Replacing an exponential by a rational function for a Yukawa well in three dimensions

(a) A particle in three dimensions has H = −∇² + V with V = r − 60e^(−r)/r (ħ²/2m = 1). E₀ is its lowest energy with angular momentum ℓ = 3. Enclose E₀ using only rational arithmetic for the lower bound.
(b) As in (a), with V = 2r − 60e^(−r)/r.

Bounds are rounded outwards (lower ones down, upper ones up). Gaps and percentages come from the rounded numbers as printed.

(a) Writing ψ = r³Yf(r), with Y a spherical harmonic, makes f a radial function in 9 dimensions, with ∇²f = f″ + 8f′/r and weight r⁸.

For real W(r), integrating ‖f′ + Wf‖² by parts gives H = A†A + U, with A = d/dr + W and U = V + div W − W², where div W = W′ + 8W/r (it is enough to treat f that vanish near r = 0). As A†A ≥ 0, E₀ ≥ inf U, and a number lies under U if the difference can be written with no negative term. Cutting the series of e^r makes the well deeper, so V may be replaced by a rational function under it.

With V ≥ r − 60/(r + r²) and W = 4(r + 2)/(r + 1),
  div W − W² = −4(4r³ + 8r² − 7r − 16)/(r(r + 1)²)
  r(r + 1)²(U + 39/2) = r⁴ + 11r³/2 + 8r² − 25r/2 + 4 = (r − 1/2)²(r² + 13r/2 + 57/4) + r/8 + 7/16 ≥ 0
so E₀ ≥ −39/2 = −19.5.

With V ≥ r − 60/(r + r² + r³/2) and W = (17r + 32)/(4(r + 1)),
  div W − W² = −(289r³ + 544r² − 484r − 1024)/(16r(r + 1)²)
  r(r + 1)²(r² + 2r + 2)(U + 77/6) = r⁶ − 59r⁵/48 − 283r⁴/24 + 527r³/24 + 31r²/2 − 155r/6 + 8 = (r − 1/2)²[(r − 5/2)²(r² + 229r/48 + 13/3) + r² + 51r/32 + 59/48] + 11r/256 + 59/64 ≥ 0
so E₀ ≥ −77/6 > −12.84.

Upper bound. With the true V, f = e^(−ar) has ⟨H⟩ = a² + 9/(2a) − 15a(2a/(2a + 1))⁸, least near a = 6.59. For a = 13/2, E₀ ≤ 169/4 + 9/13 − (195/2)(13/14)⁸ < −10.95.

So −12.84 ≤ E₀ ≤ −10.95, a gap of 4.4% of the kinetic energy (43.2). Numerically (uncertified) E₀ ≈ −11.018. On the same scale the lower bounds −19.50 and −12.84 miss it by 20% and 4.2%, and the upper by 0.16%.

(b) With V ≥ 2r − 60/(r + r²) and W = 4(r + 2)/(r + 1),
  div W − W² = −4(4r³ + 8r² − 7r − 16)/(r(r + 1)²)
  r(r + 1)²(U + 56/3) = 2r⁴ + 20r³/3 + 22r²/3 − 40r/3 + 4 = (r − 1/2)²(2r² + 26r/3 + 31/2) + 1/8 ≥ 0
so E₀ ≥ −56/3 > −18.667.

With V ≥ 2r − 60/(r + r² + r³/2) and W = (9r + 16)/(2(r + 1)),
  div W − W² = −(81r³ + 144r² − 130r − 256)/(4r(r + 1)²)
  r(r + 1)²(r² + 2r + 2)(U + 12) = 2r⁶ − r⁵/4 − 29r⁴/2 + 16r³ + 13r² − 23r + 8 = (r − 3/4)²[r(r − 3/2)²(2r + 35/4) + (41/4)(r − 7/6)² + 547r/432 + 13/48] + 287r³/1728 + 77r²/96 ≥ 0
so E₀ ≥ −12.

Upper bound. With the true V, f = e^(−ar) has ⟨H⟩ = a² + 9/a − 15a(2a/(2a + 1))⁸, least near a = 6.65. For a = 13/2, E₀ ≤ 169/4 + 18/13 − (195/2)(13/14)⁸ < −10.257.

So −12.000 ≤ E₀ ≤ −10.257, a gap of 4.0% of the kinetic energy (44.1). Numerically (uncertified) E₀ ≈ −10.3271. On the same scale the lower bounds −18.667 and −12.000 miss it by 19% and 3.8%, and the upper by 0.16%.